Raising a lower bound one Pauli string at a time: three Si–H σ bonds of silanol with its Si–H6 bond stretched to 3.80 Å

Silanol (H₄OSi, SMILES O[SiH3]), with its Si–H6 bond stretched from 1.46 to 3.80 Å. Bond lengths in Å: Si–H4 1.46; Si–H5 1.45. We keep 6 electrons in 6 atom-centred combinations of RHF/cc-pVDZ orbitals, and freeze the other 20. They are 1 = sp(Si→H4), 2 = s(H4), 3 = sp(Si→H5), 4 = s(H5), 5 = sp(Si→H6), 6 = s(H6).

We keep only the states in which each of the orbital pairs (1, 2), (3, 4) and (5, 6) holds one up and one down electron. Each electron is then a qubit, which is 0 in the first orbital of its pair and 1 in the second. Qubits 1, 2 and 3 are the pairs' up electrons, and 4, 5 and 6 their down electrons. Leaving out states can only raise the energy, so a lower bound for these qubits is not one for the whole active space. In Pauli strings, with rounded coefficients in millihartree and without its constant or any very small terms, H is defined as the average of this sum and its image under the exchange of qubits 1 ↔ 4, 2 ↔ 5 and 3 ↔ 6:
−634 X1 + 79 Z1 − 641 X2 + 75 Z2 − 82 X3 + 122 Z3 + 7 X1Z2 + 7 Z1X2 + 4 Z1Z2 − 2 Z1X3 + 19 Z1Z3 + 15 X1X4 + 6 X1Z4 + 115 Z1Z4 − 3 X1X5 + 3 X1Z5 + 2 Z1X5 + 19 Z1Z5 − 5 Z1X6 + 36 Z1Z6 + 2 X2Z3 − 2 Z2X3 + 19 Z2Z3 + 15 X2X5 + 7 X2Z5 + 116 Z2Z5 − 4 Z2X6 + 36 Z2Z6 + 4 X3X6 + 148 Z3Z6

E₀ is the lowest eigenvalue of this H. Its energy is linear in the moments, the expectation values of Pauli strings. As H is real, we can take the state to be real, so that strings with an odd number of Y's have moment zero. We also average the state over the exchange, so that a string and its image have the same moment. Minimizing ⟨H⟩ over all values of the moments that meet a chosen set of necessary conditions is a semidefinite program, and gives a lower bound (the moment or sum-of-squares hierarchy, or bootstrap).

The conditions that we impose are:
- Box bounds: every moment is within ±1.
- The square O†O has ⟨O†O⟩ ≥ 0 for every real combination O of the operators in a chosen basis, so that their moment matrix ⟨A†B⟩ is positive semidefinite. The basis can hold 1 and any string on one or two qubits, times i if it has an odd number of Y's. Products follow from X² = Y² = Z² = 1, XY = iZ, YZ = iX and ZX = iY. A moment enters the program when it first appears in H or in a condition, so a larger basis can bring new unknowns. So we test a candidate on the known part of its matrix, leaving out the operators whose products with it are new moments.

This H is small enough to diagonalize, so we do that first. To make a trial state, we take the main kets of the exact lowest state, and optimize and round their amplitudes. This trial state, which we don't normalize, gives an upper bound. Its kets give the qubits in order, with Z = 1 on 0 and Z = −1 on 1.
ψ = 20|111000⟩ + 20|000111⟩ + 18|011100⟩ + 18|111100⟩ + 18|101010⟩ + 18|111010⟩ + 18|001110⟩ + 18|110001⟩ + 18|010101⟩ + 18|100011⟩ + 18|100111⟩ + 18|010111⟩ + 17|101110⟩ + 17|011110⟩ + 17|110101⟩ + 17|110011⟩ + 16|111110⟩ + 16|110111⟩ + 14|101000⟩ + 14|011000⟩ + 14|000101⟩ + 14|000011⟩ + 13|001100⟩ + 13|101100⟩ + 13|001010⟩ + 13|011010⟩ + 13|100001⟩ + 13|010001⟩ + 13|100101⟩ + 13|010011⟩ + 10|001000⟩ + 10|000001⟩ + 8|111001⟩ + 8|001111⟩ + 7|011101⟩ + 7|111101⟩ + 7|101011⟩ + 7|111011⟩ + 7|101111⟩ + 7|011111⟩ + 6|101001⟩ + 6|011001⟩ + 6|001101⟩ + 6|001011⟩ + 6|111111⟩ + 5|001001⟩ + 5|101101⟩ + 5|011011⟩ + 3|110000⟩ + 3|010100⟩ + 3|110100⟩ + 3|100010⟩ + 3|110010⟩ + 3|000110⟩ + 3|100110⟩ + 3|010110⟩ + 3|110110⟩ + 2|100000⟩ + 2|010000⟩ + 2|000100⟩ + 2|100100⟩ + 2|000010⟩ + 2|010010⟩
Its energy is U ≈ −1445.528. By the gap we mean U minus the lower bound, and by a gain or loss a rise or fall of the lower bound. We also use E₀ to judge our progress and decide when to stop.

We start with these operators in the basis:
Basis: 1, X1, Z1, X2, Z2, X3, Z3, X4, Z4, X5, Z5, X6, Z6, Z1Z4, Z1Z6, Z2Z5, Z2Z6, Z3Z4, Z3Z5, Z3Z6
The bound is then −1474.36.

At each step we look for single operators or small groups that would rule out the current minimizer, and shortlist them, mainly by cheap estimates that use ψ. We try each candidate by solving again, and keep the one that raises the bound most per operator. Those that we show or work through are picked afterwards: the winner, and a sample that favours large gains and violations. Choices are made before rounding, and ties or very near ties are broken arbitrarily. Gains, losses and computed bounds follow from the rounded gaps, so a very small gain or loss shows as zero. Moments, matrix entries, weights and other diagnostics are each rounded from unrounded values, so they can disagree in the last digits, or show as zero when small. Numbers are computed in floating point unless they are called proved. Proved bounds are rounded outwards, and the windows between them come from the printed numbers. By the minimizer we mean the optimal moments, taken near their analytic centre if they aren't unique.

The dual solution is a certificate: it writes ⟨H⟩ as the bound plus nonnegative terms, such as weighted squares. A term's slack is its value in ψ, so the slacks add up to the gap and show where the bound, or ψ, falls short. In a tight certificate, an operator's square can therefore have a large weight only if the operator nearly annihilates ψ. A certificate's split into squares isn't unique, so squares that we quote in different places can come from different splits. If a square averages to −v at the minimizer, forcing it up to zero should raise the bound by about kv²/2, where k is its stiffness. A new operator often gains more than that, since it allows other squares too. One extra solve gives the stiffness of every square: 1/k = gᵀ(∇²Φ)⁻¹g, where g is the gradient of that average with respect to the independent moments, and Φ = −μ Σ log det is the interior-point solver's barrier, summed over the blocks and scalar inequalities, at the central path's point with μ = gap/200.

Step 1. The gap is 28.83. We try 29 candidates, and show 10.
(a) The minimizer has ⟨Z1Z5⟩ = −0.87 (−0.02 in ψ) and ⟨X1X2⟩ = 0.98. For O = Z4 + 0.7 Z2 − 0.7 iY4X5,
⟨O†O⟩ = 1.98 + 1.4⟨Z1Z5⟩ − 1.4⟨X1X2⟩ = 1.98 − 1.22 − 1.37 = −0.61, against 0.62 in ψ.
Adding iY4X5 would bring in 5 new moments, and give the enlarged matrix the lowest eigenvalue −0.40, whose eigenvector's square has stiffness 670, which suggests a gain of 54, except that a gain can't exceed the gap. It gains 13.19.
(b) The minimizer has ⟨X1X4⟩ = 0.98. For O = Z4 + 0.7 Z2 − 0.7 iX1Y4,
⟨O†O⟩ = 1.98 + 1.4⟨Z1Z5⟩ − 1.4⟨X1X4⟩ = 1.98 − 1.22 − 1.37 = −0.61, against 0.58 in ψ.
Adding iX1Y4 would bring in the new moments ⟨Y1Y4⟩, ⟨X1Z3X4⟩ and ⟨Y1Z3Y4⟩, and give eigenvalue −0.41 and stiffness 430, so we expect 36, except that a gain can't exceed the gap. It gains 15.81.
Gains from other candidates: iX1Y2 → 12.89; iY1X2 → 13.19; iY1X4 → 15.81; Z1Z5 → 11.26; iY1X6 and Z1X6 → 3.65; iZ2Y4 → 12.17; Z2Z4 → 11.26; iY2X5 → 15.66.
We keep iX1Y4. To see why iX1Y4 and Z4 go together, note that iX1Y4|011100⟩ = Z4|111000⟩. These kets have amplitudes 18 and 20 in ψ, so they cancel in iX1Y4 − 0.9 Z4. Its square averages to 0.035 in ψ, against 1.0 for iX1Y4 alone. The new certificate has iX1Y4 in the square of Z4 − 0.99 iX1Y4 + 0.22 X1 − 0.23 + …, with weight 54.

Step 2. The gap is 13.02. We try 29 candidates, and show 7.
Terms with most slack, taking at most one from each block: the square of Z3Z6 − 0.59 X3 − 0.58 X6 + 1.22 + … with weight 13 has 5.9.
(a) The minimizer has ⟨Y1Z3Y4⟩ = −0.335 (−0.01 in ψ; coefficient 0 in ⟨H⟩) and ⟨X1X5⟩ = 0.965. For O = iX1Y4 − 0.9 iY4X5 − 0.3 Z1Z6,
⟨O†O⟩ = 1.9 − 1.8⟨X1X5⟩ + 0.6⟨Y1Z3Y4⟩ = 1.900 − 1.737 − 0.201 = −0.038, against 0.17 in ψ.
Adding iY4X5 would bring in 5 new moments, and give eigenvalue −0.078 and stiffness 200, so we expect 0.61. It gains 0.97.
(b) The minimizer has ⟨Z1X3Z4⟩ = −0.76 (−0.09 in ψ; coefficient 0 in ⟨H⟩), ⟨Z1Z3Z4Z6⟩ = −0.47 (0.14 in ψ), ⟨X3⟩ = 0.56 and ⟨Z3Z6⟩ = −0.78. For O = X3 − 0.9 iY3Z6 + 0.8 Z1Z4 + 0.7 Z3Z6,
⟨O†O⟩ = 2.94 + 1.8⟨Z3Z6⟩ + 1.6⟨Z1X3Z4⟩ − 1.26⟨X3⟩ + 1.12⟨Z1Z3Z4Z6⟩ = 2.94 − 1.40 − 1.22 − 0.71 − 0.53 = −0.92, against 0.82 in ψ.
Adding iY3Z6 would bring in 4 new moments, and give eigenvalue −0.53 and stiffness 37, so we expect 5.2. It gains 7.74.
Gains from other candidates: iY6 → 7.16; Z2X3 and X3Z6 → 7.00; X3X6 → 1.05; iZ3Y6 → 7.74; iX5Y6 → 2.24.
We keep iY3Z6. Note that iY3Z6|111000⟩ = X3|111000⟩. So this ket of ψ is annihilated by iY3Z6 − X3. Its square averages to 0.35 in ψ, against 1.0 for iY3Z6 alone. The new certificate has iY3Z6 in the square of iY3Z6 − 0.8 X3 − 0.64 Z3Z6 − 0.18 Z6 + …, with weight 35, and its cross terms with iY3Z6 supply −45 of the coefficient −82 of ⟨X3⟩ in ⟨H⟩.

Step 3. The gap is 5.28. We try 29 candidates, and show 9.
Terms with most slack: the square of Z4 − 0.98 iX1Y4 + 0.58 X5 − 1.39 + … with weight 38 has 2.2.
(a) The minimizer has ⟨Z1Z3Z5Z6⟩ = 0.77 (0.01 in ψ) and ⟨X1Z3Z6⟩ = −0.82. For O = Z3Z6 + 0.7 X4 − 0.7 Z2Z4,
⟨O†O⟩ = 1.98 + 1.4⟨X1Z3Z6⟩ − 1.4⟨Z1Z3Z5Z6⟩ = 1.98 − 1.15 − 1.08 = −0.25, against 0.84 in ψ.
Adding Z2Z4 would bring in 5 new moments, and give eigenvalue −0.37 and stiffness 2.2, so we expect 0.15. It gains 1.06.
(b) The minimizer has ⟨Z1Z3Z4⟩ = 0.28 (0.01 in ψ), ⟨X3⟩ = 0.54 and ⟨Z3Z6⟩ = −0.81. For O = Z3 + 0.9 Z6 − 0.5 iY3 − 0.5 Z1Z4,
⟨O†O⟩ = 2.31 + 1.8⟨Z3Z6⟩ − ⟨X3⟩ − 1.9⟨Z1Z3Z4⟩ = 2.31 − 1.46 − 0.54 − 0.53 = −0.22, against 0.29 in ψ.
Adding iY3 would bring in the new moment ⟨X1Y3Y4⟩, and give eigenvalue −0.14 and stiffness 190, so we expect 1.9. It gains 1.12.
Gains from other candidates: iY6 → 1.11; iZ1Y4 → 0.79; iZ1Y5 → 0.56; Z1Z5 → 1.07; iY1Z6 → 0.60; iZ2Y4 → 0.32; iY3X4 → 0.73.
We keep iY3.

Step 4. The gap is 4.16. We try 29 candidates, and show 7.
(a) The minimizer has ⟨Z1Z2Z4Z5⟩ = 0.91 (0.02 in ψ) and ⟨X1⟩ = 0.98. For O = Z1Z4 − 0.7 iY1Z4 − 0.7 Z2Z5,
⟨O†O⟩ = 1.98 − 1.4⟨X1⟩ − 1.4⟨Z1Z2Z4Z5⟩ = 1.98 − 1.37 − 1.27 = −0.66, against 0.58 in ψ.
Adding iY1Z4 would bring in the new moments ⟨Z1Z3X4⟩, ⟨Y1Y3Z4⟩ and ⟨Y1Y3Z4Z6⟩, and give eigenvalue −0.40 and stiffness 2.0, so we expect 0.16. It gains 0.27.
(b) The minimizer has ⟨Z1Z3Z5Z6⟩ = 0.45 (0.01 in ψ), ⟨X3⟩ = 0.52 and ⟨X2Z3Z6⟩ = −0.81. For O = Z3Z6 + 0.8 X5 − 0.5 iY3Z6 − 0.4 Z1Z5,
⟨O†O⟩ = 2.05 + 1.6⟨X2Z3Z6⟩ − ⟨X3⟩ − 0.8⟨Z1Z3Z5Z6⟩ = 2.050 − 1.296 − 0.520 − 0.360 = −0.126, against 0.24 in ψ.
Adding Z1Z5 would bring in 5 new moments, and give eigenvalue −0.15 and stiffness 1.1, so we expect 0.01. It gains 0.90.
Gains from other candidates: iY1X2 and X1Z4 → 0.53; Z1Z5, iY2Z4 and Z2Z4 → 1.35; iX2Y4 → 0.42; Z2Z4 → 0.90; Z2X5 → 0.38.
We keep Z1Z5.

Step 5. The gap is 3.26. We try 29 candidates, and show 7.
Terms with most slack: the square of X5 + 0.54 X1 − 0.35 iX1Y4 − 2.23 + … with weight 74 has 1.2.
The off-diagonal moments that lower the minimizer's energy most, relative to ψ, are ⟨X1Z2⟩ = −0.18 (−0.09 in ψ; coefficient 7 in ⟨H⟩, counting every term with this moment), ⟨X3⟩ = 0.525 (0.518 in ψ; coefficient −82 in ⟨H⟩), ⟨X2⟩ = 0.9781 (0.9773 in ψ; coefficient −641 in ⟨H⟩) and ⟨Z2X6⟩ = 0.02 (−0.06 in ψ; coefficient −4 in ⟨H⟩).
add | lowest eigenvector of the enlarged matrix | eigenvalue −v | eigenvector's square in ψ | k | kv²/2 | gain
iY2 | 0.6 Z2 − 0.5 iY2 + 0.5 Z1Z4 − 0.3 Z2Z5 + … | −0.24 | 0.38 | 17 | 0.49 | 1.59
iY5 | 0.6 Z5 − 0.5 iY5 + 0.5 Z1Z4 − 0.3 Z2Z5 + … | −0.23 | 0.39 | 17 | 0.45 | 1.38
iZ1Y4 | 0.7 Z1Z4 − 0.5 iZ1Y4 − 0.4 Z2Z5 + 0.2 Z5 + … | −0.41 | 0.32 | 10 | 0.84 | 0.61
iX1Y5 | 0.6 Z5 − 0.5 iX1Y5 + 0.3 X4 − 0.3 X3 + … | −0.077 | 0.023 | 160 | 0.47 | 0.74
Z2Z4 | 0.6 X1 − 0.6 X4 + 0.3 Z2Z4 − 0.3 Z1Z5 + … | −0.013 | 0.14 | 68 | 0.01 | 0.04
iY2X5 | 0.6 Z2 − 0.5 iY2X5 + 0.4 Z1Z4 − 0.3 Z2Z5 + … | −0.14 | 0.25 | 34 | 0.33 | 0.87
iX4Y5 | 0.5 Z5 − 0.5 iX4Y5 + 0.3 X5 − 0.3 + … | −0.076 | 0.023 | 170 | 0.49 | 0.65
We keep iY2. Note that iY2|010111⟩ = Z2|000111⟩. These kets have amplitudes 18 and 20 in ψ, so they cancel in iY2 − 0.9 Z2. Its square averages to 0.051 in ψ, against 1.0 for iY2 alone. The new certificate has iY2 in the square of Z2 − 0.99 iY2 + 0.18 Z5 + 0.07 X2 + …, with weight 255, and its cross terms with iY2 supply −503 of the coefficient −641 of ⟨X2⟩ in ⟨H⟩.

Step 6. The gap is 1.668. We try 29 candidates, and show 6.
Terms with most slack: the square of Z2 − 0.98 iY2 − 0.51 X1 + 1.18 + … with weight 103 has 0.69.
add | eigenvector | −v | in ψ | k | kv²/2 | gain
iY1 | 0.6 Z1 − 0.6 iY1 + 0.4 Z4 − 0.4 iX1Y4 + … | −0.0061 | 0.0049 | 990 | 0.018 | 0.348
iY4 | 0.7 Z4 − 0.7 iY4 − 0.2 Z3Z6 − 0.2 + … | −0.0038 | 0.0037 | 16000 | 0.12 | 0.366
X1X3 | 0.5 X1 + 0.2 X1X3 − 0.1 iY3Z6 − 0.8 + … | −0.0021 | 0.0032 | 5900 | 0.013 | 0.025
iY1Z3, Z1Z3 | 0.5 Z1Z3 + 0.5 Z3Z6 − 0.4 iY1Z3 + 0.3 + … | −0.024 | 0.0061 | 390 | 0.11 | 0.307
iZ2Y5 | 0.7 Z2Z5 − 0.7 iZ2Y5 + 0.1 X5 − 0.1 Z1Z4 + … | −0.041 | 0.040 | 1.6 | 0.001 | 0.011
X3Z6 | 0.5 X3Z6 + 0.5 iX1Y4 − 0.5 Z4 − 0.4 iY3 + … | −0.018 | 0.0061 | 160 | 0.026 | 0.046
We keep iY4. Note that iY4|111100⟩ = Z4|111000⟩. These kets have amplitudes 18 and 20 in ψ, so they cancel in iY4 − 0.9 Z4. Its square averages to 0.051 in ψ, against 1.0 for iY4 alone. The new certificate has iY4 in the square of Z4 − 0.99 iY4 + 0.18 Z1 + 0.09 X4 + …, with weight 259, and its cross terms with iY4 supply −511 of the coefficient −634 of ⟨X1⟩ in ⟨H⟩.

With 6 operators added, the bound is −1446.830 and the gap is 1.302. We stop here, because little is left to gain in this way.

Putting every allowed operator into the basis would leave a gap of 1.154.

The sum-of-squares certificate for the conditions that we chose, rounded to rational numbers and verified in exact arithmetic, proves E₀ ≥ −1446.830. These are some of its main squares:
weight | operator | slack
271 | Z2 − 0.98 iY2 + 0.18 Z5 + 0.05 Z6 + … | 0.40
260 | Z4 − 0.98 iY4 + 0.18 Z1 + 0.08 X4 + … | 0.39
33 | Z3Z6 + 0.39 Z6 + 0.37 Z3 + 1.07 + … | 0.20
33 | X1 + 0.29 X5 + 0.28 X4 − 1.62 + … | 0.08
26 | X5 + 0.3 X2 − 0.23 Z2Z5 − 1.14 + … | 0.05
24 | Z3 + 0.76 iY3Z6 − 0.74 X3 + 0.7 Z6 + … | 0.14
Note that Z2|010111⟩ = iY2|000111⟩. These kets have amplitudes 18 and 20 in ψ, so they cancel in Z2 − 0.9 iY2. Its square averages to 0.051 in ψ, against 1.0 for Z2 alone.

With the trial state, we have proved −1446.830 ≤ E₀ ≤ −1445.527, a window of 1.303. Our earlier diagonalization gave E₀ ≈ −1446.682, so the lower bound is off by 0.148 and the upper by 1.155.